Closed-walk bounds for the Kitaev model on a modulated honeycomb lattice, K = (1, 1, 3, 2)

Spins 1/2, with their three Pauli matrices Γ, sit on an infinite honeycomb lattice with a periodic pattern of couplings. Its 2D cell has four sites (A1, A2, B1, B2), and B1(−1,0) is B1 shifted by (−1,0) cells. Each cell's six bonds form four symmetry classes:
class 1, K₁ = 1: A1–A2 (making dimers)
class 2, K₂ = 1: A1–B1(−1,0), A2–B2 (making dimers)
class 3, K₃ = 3: A1–B1, A2–B2(−1,0) (making dimers)
class 4, K₄ = 2: B1–B2(0,−1) (making dimers)
A site uses a different Γ for each of its bonds in H = Σ K ΓᵢΓⱼ. Bound the ground-state energy per site, e, without assuming a flux sector.

Bounds are rounded outwards (lower ones down, upper ones up). Gaps come from the printed bounds.

Kitaev's mapping turns H into free Majorana fermions with conserved bond signs uᵢⱼ = −uⱼᵢ = ±1. For the best signs, e = −⟨|ε|⟩/2, averaged over the eigenvalues ε of Mᵢⱼ = iKuᵢⱼ. Row sums show |ε| ≤ 6. The moments μₙ = ⟨εⁿ⟩ count closed walks, and odd loops cancel against their reverses. Let w₁, w₂, w₃, w₄, w₅, w₆ be the mean product of iu around these loops, from −1 (π flux) to 1:
w₁: A1–B1–B2(0,−1)–A2(0,−1)–B2(−1,−1)–B1(−1,0), one hexagon a cell
w₂: A1–A2–B2–A2(1,0)–A1(1,0)–B1, one hexagon a cell
w₃: A1–A2–B2(−1,0)–B1(−1,1)–A1(0,1)–B1(0,1)–B2–A2(1,0)–A1(1,0)–B1, two decagons a cell
w₄: A1–B1–A1(1,0)–B1(1,0)–B2(1,−1)–A2(1,−1)–B2(0,−1)–A2(0,−1)–B2(−1,−1)–B1(−1,0), one decagon a cell
w₅: A1–A2–B2–A2(1,0)–B2(1,0)–A2(2,0)–A1(2,0)–B1(1,0)–A1(1,0)–B1, one decagon a cell
w₆: A1–A2–B2–A2(1,0)–A1(1,0)–B1–B2(0,−1)–A2(0,−1)–B2(−1,−1)–B1(−1,0), two decagons a cell
With ΣK² = 11 at A1 and 14 at B1,
  μ₂ = 25/2
  μ₄ = 453/2
  μ₆ = 9445/2 + 108w₁ + 27w₂
  μ₈ = 210053/2 + 7200w₁ + 1800w₂
  μ₁₀ = 4851225/2 + 313380w₁ + 81045w₂ + 3240w₃ + 1620w₄ + 405w₅ + 360w₆

Cauchy–Schwarz gives e ≥ −√μ₂/2 ≥ −1.7678. An even polynomial that touches t = |ε| from above at 5/2 and 5 uses more:
  171875 + 46875t² − 1200t⁴ + 16t⁶ − 168750t = (2t − 5)²(t − 5)²(275 + 60t + 4t²) ≥ 0.
Averaging gives 168750⟨|ε|⟩ ≤ 1123145/2 + 1728w₁ + 432w₂, which is at most 1127465/2, at w₁ = 1 and w₂ = 1. So e ≥ −225493/135000 > −1.6704.

For a trial sector, take u = 1 along each bond as listed, but −1 on A1–B1(−1,0) and A2–B2, repeated in every cell. Then w₁ = 1, w₂ = 1, w₃ = 1, w₄ = 1, w₅ = 1 and w₆ = 1, and this sector has μ₄ = 453/2 and μ₆ = 9715/2. Hölder's inequality gives e ≤ −√(μ₂³/μ₄)/2 ≤ −1.4682, and polynomials under |ε| of degree 8, 12, 16 and 60 give −1.5974, −1.6277, −1.6391 and −1.6493. An uncertified band sum is −1.6494.

Any even polynomial above |ε| on [0, 6] bounds e from below once every loop is given its worst flux. A linear program picks one of each degree, and Sturm's theorem checks it. The last two columns describe the uncertified optimum, and like the gap they use the loop relations.
degree | loop types | e ≥ | with loop relations | relative gap to −1.6493 | touches at t | w₁, w₂, w₃, w₄
2 | 0 | −1.7678 | −1.7678 | 7.2% | 3.5 | –
4 | 0 | −1.7066 | −1.7066 | 3.5% | 3.1, 6.0 | –
6 | 2 | −1.6696 | −1.6696 | 1.2% | 2.4, 4.8 | 1, 1
8 | 2 | −1.6628 | −1.6628 | 0.82% | 2.2, 4.5, 6.0 | 1, 1
10 | 6 | −1.6556 | −1.6556 | 0.38% | 1.8, 3.7, 5.2 | 1, 1, 1, 1
12 | 8 | −1.6540 | −1.6539 | 0.28% | 1.7, 3.5, 5.0, 6.0 | 1, 1, 1, 1
14 | 28 | −1.6521 | −1.6519 | 0.16% | 1.5, 3.1, 4.5, 5.3 | 1, 1, 1, 1
16 | 52 | −1.6516 | −1.6514 | 0.13% | 1.4, 2.9, 4.3, 5.2, 6.0 | 1, 1, 1, 1
18 | 158 | −1.6508 | −1.6505 | 0.073% | 1.3, 2.6, 3.8, 4.8, 5.4 | 1, 1, 1, 1
Loops of types 1 and 2 merge into one of type 6, whose sign is their product. That relation requires w₁ + w₂ − w₆ ≤ 1. Without the relations, the optimum at degree 12 has w₁ = 1, w₂ = 1 and w₆ = −1, which makes the left side 3.

The best lower bound is the table's entry for degree 18 with loop relations, from a separate polynomial that isn't printed. So −1.6505 ≤ e ≤ −1.6493. At degree 18 with the loop relations, w₁ ≤ 0.5 would force e ≥ −1.6491, so over 75% of those hexagons have zero flux; and w₂ ≤ 0 would force e ≥ −1.6491, so over 50% of those hexagons have zero flux; and w₃ ≤ 0 would force e ≥ −1.6491, so over 50% of those decagons have zero flux. Only w₁, w₂ and w₃ were tested in this way.